Relaxation rate of a birth–death process with self-repressed production

A count n = 0, 1, 2, … rises by one at rate b(n) = 8n²/(n² + 9) + 10/(n + 1) (cooperative self-activation + self-repressed production) and falls by one at rate d(n) = 3n + 0.1n(n − 1) (decay + pairwise competition). Bound the generator's gap Δ, with no cut-off on n.

Bounds are rounded outwards (lower ones down, upper ones up), and the constant B in Hardy's inequality is rounded up. Percentages come from the printed bounds.

For any observable f, the differences f(n+1) − f(n) decay under a tridiagonal matrix whose row n is −d(n), a(n) = b(n) + d(n+1), −b(n+1). Constants drop out, so its lowest level is Δ. A positive trial vector with successive ratios v(n) gives Chen's Barta-type bound Δ ≥ inf κ(n), κ = a(n) − d(n)/v(n−1) − b(n+1)v(n).
With v = 1, κ = (n⁷ + 20n⁶ + 102n⁵ + 534n⁴ + 747n³ + 1466n² + 3150n + 6480)/[5(n + 2)(n + 1)(n² + 9)(n² + 2n + 10)], and runs 7.2, 125/39, 2.69, 2.98, 3.37, 3.72, …. Its least value is at n = 2, so Δ ≥ 2.69.

From π(n+1)/π(n) = b(n)/d(n+1), the equilibrium π runs 0.092, 0.307, 0.287, 0.174, 0.085, 0.036, 0.013, 0.0040, …, with median 2. Hardy's inequality gives Δ ≥ 1/(4B), where B is the largest product of a tail's probability and the resistance Σ1/(πb) between it and the median. From the unrounded π, the largest on each side are 0.3995 × 0.5611 for n ≤ 1 and 0.1395 × 1.487 for n ≥ 4. So Δ ≥ 1/(4 × 0.225) ≥ 1.11.

To force κ ≥ x, take p(n) = b(n+1)v(n) from the pivots p(n) = a(n) − x − b(n)d(n)/p(n−1). Long values of b, d and a are shown to five digits, but used unrounded:
n | b | d | a | p at x = 3.39, rounded down | at 3.41, up
0 | 10 | 0 | 13 | 9.61 | 9.59
1 | 5.8 | 3 | 12 | 6.79 | 6.78
2 | 226/39 | 6.2 | 3002/195 | 6.71 | 6.69
3 | 6.5 | 9.6 | 19.7 | 7.01 | 6.97
4 | 7.12 | 13.2 | 24.12 | 7.32 | 7.23
5 | 385/51 | 17 | 1456/51 | 7.62 | 7.39
6 | 274/35 | 21 | 1156/35 | 8.06 | 7.38
7 | 929/116 | 25.2 | 37.609 | – | 6.86
8 | 5338/657 | 29.6 | 42.325 | – | 3.86
9 | 8.2 | 34.2 | 47.2 | – | −28.8
As p(6) ≥ b(7), continue with v = 1. Then κ(7 + j) − 3.39 ≥ (20j⁷ + 1041j⁶ + 23487j⁵ + 298537j⁴ + 2299125j³ + 10607104j² + 26624338j + 27247648)/[100(j + 8)(j + 9)(j² + 16j + 73)(j² + 14j + 58)] ≥ 0, so Δ ≥ 3.39. The pivot −28.8 shows that a finite block has a level at or below 3.41, so Δ ≤ 3.41.

The same two tests, with x optimized:
pivots kept | tail v | Δ ≥ | Δ ≤ | width over the best upper bound | seconds
2 | 1 | 2.69 | 8.30 | 165% | 0.4
4 | 1 | 3.363 | 4.58 | 36% | 0.4
6 | 1 | 3.383 | 3.63 | 7.3% | 0.4
7 | 1 | 3.3950 | 3.481 | 2.5% | 0.4
9 | 1 | 3.40102 | 3.4081 | 0.21% | 0.4
11 | 1 | 3.40147 | 3.40180 | 0.0097% | 0.4
13 | 1 | 3.40149 | 3.40151 | <0.001% | 0.4

So 3.40149 ≤ Δ ≤ 3.40151, a width of under 0.001% of the upper bound. Hardy reaches 33% of that bound, and v = 1 reaches 79%. The test function n has ⟨b⟩/Var n ≈ 6.521/1.874, about 1.02 times that bound (uncertified).